Three lower bounds compared for a linear rotor in an axial field

(a) A linear rotor has H = L² + V with V = (1/4) cos θ − cos³θ, in units of its rotational constant. E₀ is its lowest energy with L_z = 2. Bound E₀ by a solvable potential, by a factorization and by Temple's inequality.
(b) As in (a), with V = (1/4) cos θ − 2 cos³θ.

Bounds are rounded outwards (lower ones down, upper ones up), and energy variances are rounded up. Gaps, percentages and ratios of misses come from the rounded numbers as printed.

(a) Writing ψ = f(θ) sin²θ e^(2iϕ) turns H into −∇² + V on f, where ∇²f = f″ + 5f′ cot θ, with weight sin⁵θ, and V gains the constant 6. With c = cos θ ∈ [−1, 1] and the constant 6 included, V = −c³ + c/4 + 6.

Without V, level n is n(n + 5). Since
  V − 21/4 = −c³ + c/4 + 3/4 = (1 − c)[(c + 1/2)² + 1/2] ≥ 0
min–max gives E₀ ≥ 21/4.

For real W(θ), integrating ‖f′ + Wf‖² by parts gives H = A†A + U, with A = d/dθ + W and U = V + div W − W², where div W = W′ + 5W cot θ. As A†A ≥ 0, E₀ ≥ inf U, and a number lies under U if the difference can be written with no negative term. With W = ac² sin θ, U = a²c⁶ − a²c⁴ + (8a − 1)c³ + (1/4 − 2a)c + 6, and inf U is largest near a = 0.125. For W = (c²/8) sin θ,
  div W = c³ − c/4 and W² = c⁴/64 − c⁶/64
  U = c⁶/64 − c⁴/64 + 6
  U − 2591/432 = c⁶/64 − c⁴/64 + 1/432 = (c² − 2/3)²(c²/64 + 1/192) ≥ 0
so E₀ ≥ 2591/432 > 5.99768.

Let E₁ be the next level in this sector. Without V, level n is n(n + 5). Since
  V − 21/4 = −c³ + c/4 + 3/4 = (1 − c)[(c + 1/2)² + 1/2] ≥ 0
min–max gives E₁ ≥ 6 + 21/4 = 45/4. If E₁ ≥ ρ, then (H − E₀)(H − ρ) ≥ 0, so a state of mean energy η < ρ and variance σ² gives Temple's bounds η − σ²/(ρ − η) ≤ E₀ ≤ η.

For f = 1, (H − 6)f = c/4 − c³. Averaging over the normalized measure, ⟨cⁿ⁺²⟩/⟨cⁿ⟩ = (n + 1)/(n + 7) and odd moments vanish, so ⟨c²⟩ = 1/7, ⟨c⁴⟩ = 1/21 and ⟨c⁶⟩ = 5/231. Then
  (f, (H − 6)f) = ⟨−c³ + c/4⟩ = 0
  ‖(H − 6)f‖² = ⟨c⁶ − c⁴/2 + c²/16⟩ = 5/231 − 1/42 + 1/112 = 25/3696
so η = 6 and σ² = 25/3696. Thus E₀ ≥ 6 − (25/3696)/(45/4 − 6) > 5.99871.

So 5.99871 ≤ E₀ ≤ 6.00000, a gap of 0.019% of the height above the bottom of the well (6.75). Numerically (uncertified) E₀ ≈ 5.999594. On the same scale the lower bounds 5.25000, 5.99768 and 5.99871 miss it by 11%, 0.028% and 0.013%, and the upper by 0.0060%. Here Temple's inequality comes 0.001914/0.000884 ≈ 2.2 times closer than the factorization.

(b) With c = cos θ ∈ [−1, 1] and the constant 6 included, V = −2c³ + c/4 + 6.

Without V, level n is n(n + 5). Since
  V − 17/4 = −2c³ + c/4 + 7/4 = (1 − c)[2(c + 1/2)² + 5/4] ≥ 0
min–max gives E₀ ≥ 17/4.

With W = (kc² + bc + a) sin θ, U = k²c⁶ + 2bkc⁵ + (2ak + b² − k²)c⁴ + (2ab − 2bk + 8k − 2)c³ + (a² − 2ak − b² + 7b)c² + (−2ab + 6a − 2k + 1/4)c − a² − b + 6, and inf U is largest near a = 0.0418, b = 0.00373 and k = 0.250. For W = (c²/4 + c/240 + 1/24) sin θ,
  div W = 2c³ + 7c²/240 − c/4 − 1/240 and W² = −c⁶/16 − c⁵/480 + 2399c⁴/57600 + c³/576 + 367c²/19200 + c/2880 + 1/576
  U = c⁶/16 + c⁵/480 − 2399c⁴/57600 − c³/576 + 193c²/19200 − c/2880 + 17263/2880
  U − 2997/500 = (5/16128)(c − 14/25)² + (1/16)c²(c² + c/60 − 7/20)² + (7/57600)c²(c − 29/7)² + 113c⁴/57600 ≥ 0
so E₀ ≥ 2997/500 = 5.994.

Without V, level n is n(n + 5). Since
  V − 17/4 = −2c³ + c/4 + 7/4 = (1 − c)[2(c + 1/2)² + 5/4] ≥ 0
min–max gives E₁ ≥ 6 + 17/4 = 41/4.

For f = 1 + c/12, (H − 6)f = −c⁴/6 − 2c³ + c²/48 + 3c/4. Averaging over the normalized measure, ⟨cⁿ⁺²⟩/⟨cⁿ⟩ = (n + 1)/(n + 7) and odd moments vanish, so ⟨c²⟩ = 1/7, ⟨c⁴⟩ = 1/21, ⟨c⁶⟩ = 5/231 and ⟨c⁸⟩ = 5/429. Then
  ‖f‖² = ⟨c²/144 + c/6 + 1⟩ = 1/1008 + 1 = 1009/1008
  (f, (H − 6)f) = ⟨−c⁵/72 − c⁴/3 − 1151c³/576 + c²/12 + 3c/4⟩ = −1/63 + 1/84 = −1/252
  ‖(H − 6)f‖² = ⟨c⁸/36 + 2c⁷/3 + 575c⁶/144 − c⁵/3 − 6911c⁴/2304 + c³/32 + 9c²/16⟩ = 5/15444 + 2875/33264 − 6911/48384 + 9/112 = 23993/988416
so η = 6 + (−1/252)/(1009/1008) = 6050/1009 and σ² = (23993/988416)/(1009/1008) − (4/1009)² < 0.0243. Thus E₀ ≥ 6050/1009 − 0.0243/(41/4 − 6050/1009) > 5.99032.

So 5.99400 ≤ E₀ ≤ 5.99604, a gap of 0.026% of the height above the bottom of the well (7.74). Numerically (uncertified) E₀ ≈ 5.994895. On the same scale the lower bounds 4.25000, 5.99400 and 5.99032 miss it by 23%, 0.012% and 0.059%, and the upper by 0.015%. Here the factorization comes 0.004575/0.000895 ≈ 5.1 times closer than Temple's inequality.